From D towards DQG, one inequality at a time: singlet m-benzyne (C₆H₄) with C5–H3 at 1.3 Å, (8e, 8o)

The model geometry, chosen for the singlet, is planar C2v, with these bond lengths in Å: C1–C2, C2–C3 1.35; C1–C6, C3–C4 1.36; C4–C5, C5–C6 1.39; C2–H1 1.07; C4–H2, C6–H4 1.08; C5–H3 1.08. Angles: C3–C4–C5 114°, C6–C5–C4 112°, H2–C4–C5 124°. From there C5–H3 is set to 1.3 Å, the pieces moving rigidly. H is the Coulomb Hamiltonian of 8 electrons in the 8 natural orbitals of a ¹A₁ CASSCF/6-31G solution, with 16 inner orbitals (9 a₁, 1 a₂, 1 b₁, 5 b₂) kept full. This finite model is defined by its integrals in double precision, and its lower bounds say nothing about the continuum.

Orbitals (C2v labels; main atomic weights):
1 (a₁): σ(C4–C5, C5–C6); C4/C6 2p 40%, C5 2s 39%
2 (b₂): σ(C4–C5, C5–C6); C5 2p 47%, C4/C6 2p 39%
3 (b₁): π(C4–C5, C5–C6); C5 2p 46%, C4/C6 2p 46%
4 (a₁): σ(C5–H3); H3 1s 46%, C5 2p 42%
5 (a₁): σ*(C5–H3); H3 1s 52%, C5 2p 27%
6 (b₁): π*(C4–C5, C5–C6); C5 2p 51%, C4/C6 2p 35%
7 (b₂): σ*(C4–C5, C5–C6); C5 2p 44%, C4/C6 2p 25%
8 (a₁): σ*(C4–C5, C5–C6); C5 2s 29%, C4/C6 2p 27%, C4/C6 2s 20%

The determinant Φ with occupations |22220000⟩ lies at −229.2292 hartree. E is H's lowest singlet eigenvalue, in millihartree (mEh) from there, and −E will be called the correlation energy. Starting from the D lower bound, how much does each short violated inequality of type Q or G buy?

Energy bounds are rounded outwards (lower ones down, upper ones up). The gaps and percentages that follow come from the printed numbers.

⟨H⟩ is linear in the one- and two-electron density matrices (the moments), so its minimum under conditions that every state obeys is a lower bound, here certified in interval arithmetic. The minimizing moments are called the optimum. With annihilators a, occupations n = a†a and their total N, ⟨B†B⟩ ≥ 0 for any linear combination B of monomials aa (D), a†a† (Q) or a†a (G). The moments are spin-invariant, and obey the sum rules ⟨X(N − 8)⟩ = ⟨XS_z⟩ = 0 for X = 1 or a†a.

Full CI (492 ¹A₁ functions) gives a state Ψ with the leading weights |22220000⟩ 0.948, |22202000⟩ 0.014, |22020200⟩ 0.0095, |21120110⟩ 0.0058, |12120101⟩ 0.0043, |22111100⟩ 0.0031 and occupations 1.984, 1.981, 1.964, 1.963, 0.037, 0.037, 0.018, 0.016. Ψ proves E ≤ −92.76 and is numerically exact, so a lower bound's gap to that is its own slack. D gives E ≥ −3444.2, a gap of 3613% of the correlation energy, and DQG gives E ≥ −107.21 (16%, in 0.1 s). Each step below finds a few monomials that expose a violation in the last optimum, imposes the condition on all their combinations (a small block of its matrix), and minimizes again. Progress is given as a share of the way from D to DQG. Moments are uncertified, and those of the D optimum include the occupations 3.479, 3.727, 0.021, 0.487, 0.055, 0.007, 0.111, 0.112.

Step 1. The optimum violates G on orbitals 1, 2 [σ(C4–C5, C5–C6)]. Take B₁ = a†₁↑a₂↓ and B₂ = a†₂↑a₁↓.
rounded mean of | Ψ | D
B₁†B₁ = (1−n₁↑)n₂↓ = n₂↓ − n₁↑n₂↓ | 0.006 | −0.626
B₂†B₂ = n₁↓(1−n₂↑) = n₁↓ − n₁↓n₂↑ | 0.008 | −0.750
B₁†B₂ = a†₂↓a₁↑a†₂↑a₁↓ = −a†₂↑a†₂↓a₁↓a₁↑ | −0.002 | 4.152
The last column's −0.750 for B₂ is already impossible, and the cross term makes it worse. For B = B₁ − B₂, ⟨B†B⟩ = −0.626 − 0.750 − 2×4.152 = −9.680, against 0.018 in Ψ. Then E ≥ −3004.0, up by 440.2, and 13% of the way.

Step 2. The optimum violates G on orbitals 1 [σ(C4–C5, C5–C6)] and 4 [σ(C5–H3)]. For B = a†₄↑a₁↓, B†B = n₁↓(1−n₄↑) = n₁↓ − n₁↓n₄↑ has the mean 0.018 in Ψ, but −4.719 in that optimum. Then E ≥ −2578.5, up by 425.5, and 26% of the way.

Step 3. The optimum violates G on orbitals 2 [σ(C4–C5, C5–C6)] and 4 [σ(C5–H3)]. For B = a†₂↑a₄↓, B†B = (1−n₂↑)n₄↓ = n₄↓ − n₂↑n₄↓ has the mean 0.008 in Ψ, but −1.687 in that optimum. Then E ≥ −2363.9, up by 214.6, and 32% of the way.

Step 4. The optimum violates G on orbital 2 [σ(C4–C5, C5–C6)]. For B = a†₂↑a₂↓, B†B = (1−n₂↑)n₂↓ = n₂↓ − n₂↑n₂↓ has the mean 0.006 in Ψ, but −1.445 in that optimum. Then E ≥ −2281.9, up by 82.0, and 35% of the way.

Step 5. The optimum violates G on orbital 1 [σ(C4–C5, C5–C6)]. For B = a†₁↑a₁↓, B†B = (1−n₁↑)n₁↓ = n₁↓ − n₁↑n₁↓ has the mean 0.005 in Ψ, but −1.444 in that optimum. Then E ≥ −2108.4, up by 173.5, and 40% of the way.

Step 6. The optimum violates G on orbitals 1 [σ(C4–C5, C5–C6)] and 3 [π(C4–C5, C5–C6)]. For B = a†₁↑a₃↑, B†B = (1−n₁↑)n₃↑ = n₃↑ − n₁↑n₃↑ has the mean 0.007 in Ψ, but −0.823 in that optimum. Then E ≥ −2043.9, up by 64.5, and 42% of the way.

Step 7. The optimum violates Q on orbitals 1, 2 [σ(C4–C5, C5–C6)]. Take B₁ = a†₁↑a†₂↓ and B₂ = a†₁↓a†₂↑.
rounded mean of | Ψ | after step 6
B₁†B₁ = (1−n₁↑)(1−n₂↓) = 1 − n₁↑ − n₂↓ + n₁↑n₂↓ | 0.002 | −0.293
B₂†B₂ = (1−n₁↓)(1−n₂↑) = 1 − n₁↓ − n₂↑ + n₁↓n₂↑ | 0.002 | −0.293
B₁†B₂ = a₂↓a₁↑a†₁↓a†₂↑ = a†₁↓a†₂↑a₂↓a₁↑ | −0.002 | 0.742
The last column's −0.293 for B₁ is already impossible, and the cross term makes it worse. For B = B₁ − B₂, ⟨B†B⟩ = −0.293 − 0.293 − 2×0.742 = −2.070, against 0.008 in Ψ. Then E ≥ −1833.4, up by 210.5, and 48% of the way.

Step 8. The optimum violates G on orbitals 3 [π(C4–C5, C5–C6)] and 4 [σ(C5–H3)]. For B = a†₄↑a₃↓, B†B = n₃↓(1−n₄↑) = n₃↓ − n₃↓n₄↑ has the mean 0.017 in Ψ, but −1.461 in that optimum. Then E ≥ −1664.4, up by 169.0, and 53% of the way.

Step 9. The optimum violates G on orbitals 1 [σ(C4–C5, C5–C6)] and 3 [π(C4–C5, C5–C6)]. Take B₁ = a†₃↓a₁↓ and B₂ = a†₁↑a₃↑.
rounded mean of | Ψ | after step 8
B₁†B₁ = n₁↓(1−n₃↓) = n₁↓ − n₁↓n₃↓ | 0.017 | 0.028
B₂†B₂ = (1−n₁↑)n₃↑ = n₃↑ − n₁↑n₃↑ | 0.007 | 0.000
B₁†B₂ = a†₁↓a₃↓a†₁↑a₃↑ = a†₁↑a†₁↓a₃↓a₃↑ | 0.003 | −0.914
In the last column B₂ has a mean square of about zero, which by Cauchy–Schwarz leaves no room for such a cross term. For B = B₁ + B₂, ⟨B†B⟩ = 0.028 + 0.000 − 2×0.914 = −1.800, against 0.030 in Ψ. Then E ≥ −1604.7, up by 59.7, and 55% of the way.

Step 10. The optimum violates G on orbitals 1, 2 [σ(C4–C5, C5–C6)] and 4 [σ(C5–H3)]. Take B₁ = a†₁↑a₂↓ and B₂ = a†₄↑a₂↓.
rounded mean of | Ψ | after step 9
B₁†B₁ = (1−n₁↑)n₂↓ = n₂↓ − n₁↑n₂↓ | 0.006 | 0.006
B₂†B₂ = n₂↓(1−n₄↑) = n₂↓ − n₂↓n₄↑ | 0.018 | −0.147
B₁†B₂ = −n₂↓a†₄↑a₁↑ | 0.000 | −0.828
The last column's −0.147 for B₂ is already impossible, and the cross term makes it worse. For B = B₁ + B₂, ⟨B†B⟩ = 0.006 − 0.147 − 2×0.828 = −1.797, against 0.024 in Ψ. Then E ≥ −1499.6, up by 105.1, and 58% of the way.

Some later steps, taken in the same way:
step | type | the block's lowest eigenvalue | E ≥ | of the way | gap over −E
15 | G | −0.59 | −1344.2 | 63% | 1349%
20 | G | −0.57 | −1149.6 | 69% | 1139%
30 | G | −0.47 | −960.9 | 74% | 936%
40 | G | −0.17 | −828.1 | 78% | 793%

At step 10, withdrawing the block of step 1, 2, 3, 4, 5, 6, 7, 8, 9 or 10 would cost 180.3, 343.8, 15.0, under 0.1, under 0.1, under 0.1, 477.5, 109.5, 66.3 or 105.1 mEh. After step 40, the whole matrices still have an eigenvalue of −0.40 in Q and −2.0 in G.